The order of the low levels of BeHeH⁵⁺ (isosceles triangle with apex angle 90°, R = 0.6 bohr)

Two electrons move in the continuum around fixed nuclei: Be and H are each a distance R from He, at an angle of 90°, where R = 0.6. In atomic units Ĥ = h₁ + h₂ + 1/r₁₂, with h = −∇²/2 − 4/r_Be − 2/r_He − 1/r_H. Energies omit the nuclear repulsion, 2/0.6 + 8/0.6 + 4/0.8485 ≈ 21.381. The point group is Cs, with Be at (0.27, 0, 0), He at (−0.30, −0.19, 0) and H at (−0.49, 0.38, 0). Levels are numbered 1¹A′, 2¹A′, … in each sector. How much of their order can be proved?

Bounds are rounded outwards (lower ones down, upper ones up). Gaps come from the printed numbers.

The states of h below −1.18 are counted by the eigenvalues above 1 of its Birman–Schwinger kernel. Expanding that in 1950 Sturmians, with a bound on the rest, shows that eigenvalue number 31 is at most 0.938, so there are only 30: 20×a′ + 10×a″. Gaussian orbitals |i⟩ approximate those, and 7×a′ + 3×a″ more allow for correlation. Bounds on their residuals prove h ≥ Σ eᵢ|i⟩⟨i| − 1.18(1 − P), where P projects on all 40. These are the main ones used below, with their radius about the centre of charge, their mean inverse distance from each kind of centre (which shows where they sit) and their e:

orbital | √⟨r²⟩ | ⟨1/r_Be⟩ | ⟨1/r_He⟩ | ⟨1/r_H⟩ | e
1a′ | 0.459 | 3.87 | 1.98 | 1.31 | −12.775
2a′ | 0.731 | 1.85 | 2.31 | 1.69 | −7.019
3a′ | 0.925 | 1.32 | 1.35 | 1.42 | −5.323
1a″ | 0.967 | 1.32 | 1.22 | 1.04 | −4.998
4a′ | 1.3 | 1.20 | 0.93 | 0.76 | −4.257
5a′ | 1.7 | 0.86 | 0.91 | 0.90 | −2.972

Without repulsion a configuration has its bare energy, the sum of its e. A state with an electron outside P is only known to lie above −12.775 − 1.18 = −13.955, a ceiling on every bound from these orbitals. Bazley's projection restores part of the repulsion: by Cauchy–Schwarz, 1/r₁₂ is at least the operator that is (Q r₁₂ Q)⁻¹ on a set Q of configurations and 0 elsewhere, so that replacement lowers every level. Here Q holds all 1600 products, and the true Ĥ in the same space gives upper bounds (39 s). Each gap is relative to the level's distance below the one-electron ion at −12.771.

level | leading configuration (uncertified) | its bare energy | lower | upper | gap
1¹A′ | (1a′)² 98% | −12.775 − 12.775 = −25.550 | −23.383 | −23.201 | 1.7%
1³A′ | 1a′ 2a′ over 99% | −12.775 − 7.019 = −19.794 | −18.575 | −18.546 | 0.50%
2¹A′ | 1a′ 2a′ 96% | −12.775 − 7.019 = −19.794 | −18.137 | −18.005 | 2.5%
2³A′ | 1a′ 3a′ 98% | −12.775 − 5.323 = −18.098 | −16.992 | −16.967 | 0.60%
3¹A′ | 1a′ 3a′ 97% | −12.775 − 5.323 = −18.098 | −16.826 | −16.761 | 1.6%
1³A″ | 1a′ 1a″ 98% | −12.775 − 4.998 = −17.773 | −16.684 | −16.659 | 0.64%
1¹A″ | 1a′ 1a″ 96% | −12.775 − 4.998 = −17.773 | −16.535 | −16.477 | 1.6%
3³A′ | 1a′ 4a′ 98% | −12.775 − 4.257 = −17.032 | −16.145 | −16.126 | 0.57%
4¹A′ | 1a′ 4a′ 95% | −12.775 − 4.257 = −17.032 | −16.029 | −15.971 | 1.8%
4³A′ | 1a′ 5a′ 87% | −12.775 − 2.972 = −15.747 | −15.077 | −15.052 | 1.1%
5¹A′ | 1a′ 5a′ 87% | −12.775 − 2.972 = −15.747 | −15.013 | −14.954 | 2.7%

The same calculation puts every other level at −14.893 or above, so exactly 6·1 + 5·3 = 21 states lie lower, counting each level's spin and spatial degeneracy. The proved order is 1¹A′ < 1³A′ < 2¹A′ < 2³A′ < 3¹A′ < 1³A″ < 1¹A″ < 3³A′ < 4¹A′ < 4³A′ < 5¹A′.

Separate Temple–Lehmann bounds with correlated Gaussians narrow 1¹A′ to [−23.2118424, −23.2117953], 1³A′ to [−18.550157, −18.549542], 2¹A′ to [−18.0257, −18.0184], 3¹A′ to [−16.786, −16.768], 1³A″ to [−16.663494, −16.662724] and 4¹A′ to [−15.999, −15.980].

Where one configuration makes up at least half of both a triplet and a singlet of the same symmetry, the best of these enclosures test Hund's rule. The means are those of the pure configuration in each spin:

configuration | levels | ⟨r₁₂⟩ | ⟨1/r₁₂⟩ | singlet − triplet | lower level
1a′ 2a′ | 1³A′, 2¹A′ | 0.914, 0.743 | 1.27, 1.88 | [0.523842, 0.531757] | triplet
1a′ 3a′ | 2³A′, 3¹A′ | 1.01, 0.911 | 1.16, 1.43 | [0.181, 0.224] | triplet
1a′ 1a″ | 1³A″, 1¹A″ | 1.03, 0.933 | 1.15, 1.40 | [0.127724, 0.186494] | triplet
1a′ 4a′ | 3³A′, 4¹A′ | 1.26, 1.23 | 0.935, 1.14 | [0.127, 0.165] | triplet
1a′ 5a′ | 4³A′, 5¹A′ | 1.67, 1.66 | 0.740, 0.838 | [0.039, 0.123] | triplet